A lower bound on the ⁴P energy of Xe⁴⁷⁺ from three moments of the distance between electrons

In Xe⁴⁷⁺, N = 7 electrons move around a fixed nucleus of charge Z = 54. In atomic units their nonrelativistic Hamiltonian is H = Σ h_i + Σ 1/r_ij, with h = −½∇² − Z/r and the second sum over the 21 pairs. We bound E, the lowest energy with total spin S = 3/2, orbital angular momentum L = 1 and even parity, in the continuum and not just in a basis set. H conserves those and the z components of S and L, so we fix them all. States and levels of H always mean those of this sector. Working is shown rounded, but the final bounds have been verified in interval arithmetic from the exact integrals. Bounds on E are rounded outwards, and the windows between them come from the printed numbers. Some other working uses unrounded values, so its last digits may not match, and a number printed as zero may only be small.

Shells and pairs
The levels of h are −Z²/2n², which is −1458 for the K shell (1s) and −364.5 for the L shell (2s and 2p). Call everything orthogonal to them external, or X. There h ≥ −Z²/18 = −162.0. The lowest occupation of the shells is K²L⁵, with a one-electron energy of −(13/8)Z² = −4738.5. Its only ⁴P term comes from the configuration 1s² 2s 2p⁴.

The mean of any function of r₁₂ in a pair state is a combination of the direct and exchange radial integrals F^k and G^k of its k-th Legendre component. For Z = 1 these are:
integral | r₁₂ | 1/r₁₂ | 1/r₁₂²
F⁰(1s,1s) | 35/16 | 5/8 | 2/3
F⁰(1s,2s) | 1007/162 | 17/81 | 0.09007
G⁰(1s,2s) | −896/19683 | 16/729 | 512/10935
F⁰(1s,2p) | 2549/486 | 59/243 | 0.08833
G¹(1s,2p) | −896/2187 | 112/2187 | 256/3645
F⁰(2s,2s) | 2167/256 | 77/512 | 4/105
F⁰(2s,2p) | 2001/256 | 83/512 | 17/420
G¹(2s,2p) | −837/256 | 45/512 | 3/56
F⁰(2p,2p) | 1815/256 | 93/512 | 11/210
F²(2p,2p) | −165/256 | 45/512 | 2/21

They scale as 1/Z, Z and Z². Here are the pair states at Z = 54, with the mean number of pairs that the ⁴P term has in each.
pair | number | integrals | ⟨r₁₂⟩ | ⟨1/r₁₂⟩ | ⟨1/r₁₂²⟩
1s² ¹S | 1 | F⁰ | 0.04051 | 33.75 | 1944
1s2s ¹S | 1/2 | F⁰ + G⁰ | 0.1143 | 12.52 | 399.2
1s2s ³S | 3/2 | F⁰ − G⁰ | 0.1160 | 10.15 | 126.1
1s2p ¹P° | 2 | F⁰ + (1/3)G¹ | 0.09460 | 14.03 | 325.8
1s2p ³P° | 6 | F⁰ − (1/3)G¹ | 0.09966 | 12.19 | 189.3
2s² ¹S | 0 | F⁰ | 0.1568 | 8.121 | 111.1
2s2p ¹P° | 1/2 | F⁰ + (1/3)G¹ | 0.1246 | 10.34 | 170.1
2s2p ³P° | 7/2 | F⁰ − (1/3)G¹ | 0.1649 | 7.172 | 65.96
2p² ¹S | 1/3 | F⁰ + (2/5)F² | 0.1265 | 11.71 | 263.8
2p² ³P | 4 | F⁰ − (1/5)F² | 0.1337 | 8.859 | 97.20
2p² ¹D | 5/3 | F⁰ + (1/25)F² | 0.1308 | 9.998 | 163.9
The pairs 2s² ¹S and 2p² ¹S have the same symmetry. The element between them, −G¹(2s,2p)/√3, is 0.03496 for r₁₂ and −2.740 for 1/r₁₂.

The upper bound
Summed over the pairs, the repulsion is 33.75 + (1/2)·12.52 + (3/2)·10.15 + 2·14.03 + 6·12.19 + (1/2)·10.34 + (7/2)·7.172 + (1/3)·11.71 + 4·8.859 + (5/3)·9.998 = 242.7, so the hydrogenic state has the energy −4495.8. With Z − q in place of Z in its orbitals, it has −(13/8)(Z² − q²) + 4.495(Z − q). That is least at q = 1.38, and gives E ≤ −4498.9. Hydrogenic orbitals with the separate charges 53.6 for 1s, 52.3 for 2s and 51 for 2p, made orthogonal in order of n, give E ≤ −4501.0.

A first lower bound
Bazley's inequality says that 1/r₁₂ ≥ Π(Π r₁₂ Π)⁻¹Π for any projector Π on pair states. For each pair we may choose Π according to where the other electrons are, since that commutes with everything that acts on the pair. Take Π to project on the KK, KL or LL pair states, whichever makes the number of K electrons 2. The resulting Hamiltonian conserves the occupation of the shells. With two K electrons, each pair within the K and L shells keeps a repulsion of 1/⟨r₁₂⟩. The exception is 2s² ¹S with 2p² ¹S, whose 2 × 2 matrix has to be inverted. That gives them 6.798 and 8.423, with −1.878 between them. All other pairs keep nothing.

In K²L⁵ the repulsion kept is 24.69 + (1/2)·8.751 + (3/2)·8.624 + 2·10.57 + 6·10.03 + (1/2)·8.028 + (7/2)·6.063 + (1/3)·8.423 + 4·7.481 + (5/3)·7.644 = 194.1, which gives an energy of −4544.4. In K²L⁴X, the K and L electrons must have spin 1 or 2. Of such terms, 1s² 2s² 2p² with 1s² 2p⁴ ³P keeps the least repulsion, 24.69 + 8.751 + 3·8.624 + 10.57 + 3·10.03 + 6.798 + 8.028 + 3·6.063 + 7.481 = 140.5 in 1s² 2s² 2p², likewise 151.5 in 1s² 2p⁴, and −1.1 between them. The lower eigenvalue of that matrix is 140.4. In the same way, each other occupation that occurs in the sector has a floor under its energy.
occupation | one-electron energy ≥ | lowest term | repulsion kept | floor
K²L⁴X | −4536.0 | 1s² 2s² 2p² with 1s² 2p⁴ ³P | 140.4 | −4395.6
K²L³X² | −4333.5 | 1s² 2s² 2p with 1s² 2p³ ²P° | 99.3 | −4234.2
KL⁶ | −3645.0 | – | 0 | −3645.0
KL⁵X | −3442.5 | – | 0 | −3442.5
KL⁴X² | −3240.0 | – | 0 | −3240.0
L⁶X | −2349.0 | – | 0 | −2349.0
L⁵X² | −2146.5 | – | 0 | −2146.5
Of the remaining occupations that symmetry doesn't rule out, K²L²X³ has the lowest floor, −4065.3.
Every floor is higher, so E ≥ −4544.5.

Spending the spare energy
The other occupations have energy to spare, and we can trade it for more repulsion in the lowest one. Write V = 1/r₁₂, W = Π(Π r₁₂ Π)⁻¹Π and Q = 1 − Π. Bazley's inequality loses Δ = ΠVΠ − W. For any operator Y, expanding (1 − r₁₂Y)†V(1 − r₁₂Y) ≥ 0 gives V ≥ Y + Y† − Y†r₁₂Y. With Y = (1 − τ)W + τVΠ, that is V ≥ ΠVΠ − (1 − τ)²Δ + τ(QVΠ + ΠVQ). The last term takes the pair out of Π, and we remove it by completing a square with any κ > 0:
V ≥ ΠVΠ − (1 − τ)²Δ − τ²σ²/κ − κQ, where σ² = ΠV²Π − (ΠVΠ)².
The best τ is Δκ/(Δκ + σ²), which recovers τΔ. In return, a pair that is outside Π now attracts with strength κ. We use this only where the other electrons' shells are those of K²L⁵ less a pair in Π, with its own κ and τ for KK, KL and LL pairs, and keep Bazley's inequality elsewhere.

For example, 1s2p ³P° has Δ = 12.19 − 1/0.09966 = 2.15 and σ² = 189.3 − 12.19² = 40.7. For small κ a class of pairs recovers about κΔ²/σ². Summed over the pairs:
pairs | Δ | σ² | Δ²/σ²
KK | 9.06 | 805 | 0.10
KL | 24.0 | 658 | 0.88
LL | 15.6 | 304 | 0.80

Each other occupation pays for every pair whose removal leaves the same shells as removing a pair from K²L⁵. Its spare energy, the height of its floor above −4544.4, has to cover both that payment and the gain in the bound.
occupation | spare energy | payment
K²L⁴X | 148.8 | 2κ_KL + 4κ_LL
K²L³X² | 310.3 | κ_LL
KL⁶ | 899.4 | 6κ_KK + 15κ_KL
KL⁵X | 1102 | κ_KK + 5κ_KL
KL⁴X² | 1304 | κ_KL
L⁶X | 2195 | 6κ_KK
L⁵X² | 2398 | κ_KK

The occupation with the least to spare for each payment is K²L⁴X. A unit of its spare energy buys at first 0.88/2 = 0.44 from KL pairs or 0.80/4 = 0.20 from LL pairs. It pays nothing for KK pairs, so only the other occupations limit κ_KK. We optimize the prices in several forms, to two digits, and note which occupation has the least left over.
form | κ_KK | κ_KL | κ_LL | least left over | gain
all equal | 21 | 21 | 21 | K²L⁴X | 20.2
only KK pairs | 140 | 0 | 0 | KL⁶ | 5.5
only KK and KL pairs | 37 | 44 | 0 | KL⁶ | 17.4
only KK and LL pairs | 140 | 0 | 33 | K²L⁴X | 15.3
all free | 70 | 30 | 16 | K²L⁴X | 23.6

The proof
KK pairs: σ²/κ is 805/70 = 11.5, so take τ = 0.44 ≈ 9.06/(9.06 + 11.5). The loss is 0.56²·9.06 + 0.44²·11.5 = 5.07.
KL pairs: σ²/κ is 658/30 = 21.9, so take τ = 0.52 ≈ 24.0/(24.0 + 21.9). The loss is 0.48²·24.0 + 0.52²·21.9 = 11.5.
LL pairs: σ²/κ is 304/16 = 19.0, so take τ = 0.45 ≈ 15.6/(15.6 + 19.0). The loss is 0.55²·15.6 + 0.45²·19.0 = 8.55.
So K²L⁵ keeps a repulsion of 242.7 − 25.1 = 217.6, for an energy of −4520.9. After paying, the lowest other floors are −4395.6 − 2·30 − 4·16 = −4519.6 for K²L⁴X, −3645.0 − 6·70 − 15·30 = −4515.0 for KL⁶ and −4234.2 − 16 = −4250.2 for K²L³X².

Result
−4520.9 ≤ E ≤ −4501.0. The window of 19.9 is 8.2% of the hydrogenic state's repulsion, where Bazley's inequality alone left 43.5.